Zero-energy scattering off a soft barrier

(a) In three dimensions H = −∇² + V (ħ²/2m = 1), with V = 6/r + 6 for r < 1 and V = 0 beyond. The regular zero-energy solution with ℓ = 0 has the radial part 1 − a/r outside. Enclose a.
(b) The regular zero-energy solution with ℓ = 1 has the radial part r(1 − a/r³) outside. The rest is as in (a).

Bounds are rounded outwards (lower ones down, upper ones up). Gaps and percentages come from the rounded numbers as printed.

(a) Write that part as f. Then f + Kf = 1, where K takes each rⁿ in Vf to (n + 3 − rⁿ⁺²)/((n + 2)(n + 3)). K is positive for the product (f, g) = ∫Vfg r²dr, and a = (1, (1 + K)⁻¹1). The Born terms are mₖ = (1, Kᵏ1).

m₀ = (1, 1) = 3 + 2 = 5. As K ≥ 0, a ≤ 5.

K1 = 9 − 3r − r², so m₁ = (1, K1) = 27 + 12 − 6 − 6/5 = 159/5. Schwinger's a ≥ 2(1, g) − (g, (1 + K)g) with constant g gives a ≥ m₀²/(m₀ + m₁) = 5²/(184/5) = 125/184 > 0.6793.

m₂ = (K1, K1) = 243 + 54 − 189/2 − 18/5 + 7 + 6/7 = 14473/70. The same step on m₀ − a = (1, K(1 + K)⁻¹1) gives a ≤ m₀ − m₁²/(m₁ + m₂) = 5 − (159/5)²/(16699/70) = 63541/83495 < 0.7611.

K²1 = 125/2 − 27r − 6r² + 2r³ + 3r⁴/10, so m₃ = (K1, K²1) = 3375/2 + 264 − 699 + 33 + 657/10 − 6/35 − 12/5 − 1/5 = 9439/7. With g spanned by 1 and K1, the matrix of 1 + K is M = [[184/5, 16699/70], [16699/70, 108863/70]], and b = (m₀, m₁) gives a ≥ b·M⁻¹b = 125/184 + (−7891/12880)²/(1574487/180320) > 0.7223.

So 0.7223 ≤ a ≤ 0.7611, a gap of 5.4% of a itself. Numerically (uncertified) a ≈ 0.72402. On the same scale the lower bounds 0.6793 and 0.7223 miss it by 6.2% and 0.24%, and the upper bounds 5.0000 and 0.7611 by 591% and 5.1%. The partial sums of the Born series Σ(−1)ᵏmₖ are 5.00, −26.8, 180 and −1168, and it diverges, since its terms have begun to grow.

(b) Write that part as rf. Then f + Kf = 1, where K takes each rⁿ in Vf to ((n + 5)/3 − rⁿ⁺²)/((n + 2)(n + 5)). K is positive for the product (f, g) = (1/3)∫Vfg r⁴dr, and a = (1, (1 + K)⁻¹1).

m₀ = (1, 1) = 1/2 + 2/5 = 9/10. As K ≥ 0, a ≤ 9/10 = 0.9.

K1 = 3 − 3r/2 − 3r²/5, so m₁ = (1, K1) = 3/2 + 3/5 − 7/10 − 6/35 = 43/35. Schwinger's a ≥ 2(1, g) − (g, (1 + K)g) with constant g gives a ≥ m₀²/(m₀ + m₁) = (9/10)²/(149/70) = 567/1490 > 0.38053.

m₂ = (K1, K1) = 9/2 − 69/20 + 9/70 + 27/50 + 2/25 = 1259/700. The same step on m₀ − a = (1, K(1 + K)⁻¹1) gives a ≤ m₀ − m₁²/(m₁ + m₂) = 9/10 − (43/35)²/(2119/700) < 0.40139.

K²1 = 29/5 − 9r/2 − 9r²/10 + 7r³/10 + 9r⁴/70, so m₃ = (K1, K²1) = 87/10 − 48/25 − 721/100 + 48/25 + 2109/1400 − 86/525 − 69/500 − 27/1925 = 619217/231000. With g spanned by 1 and K1, the matrix of 1 + K is M = [[149/70, 2119/700], [2119/700, 1034687/231000]], and b = (m₀, m₁) gives a ≥ b·M⁻¹b = 567/1490 + (−5357/104300)²/(17123/98340) > 0.39568.

So 0.39568 ≤ a ≤ 0.40139, a gap of 1.4% of a itself. Numerically (uncertified) a ≈ 0.395940. On the same scale the lower bounds 0.38053 and 0.39568 miss it by 3.9% and 0.066%, and the upper bounds 0.90000 and 0.40139 by 127% and 1.4%. The partial sums of the Born series Σ(−1)ᵏmₖ are 0.900, −0.329, 1.47 and −1.21, and it diverges, since its terms have begun to grow.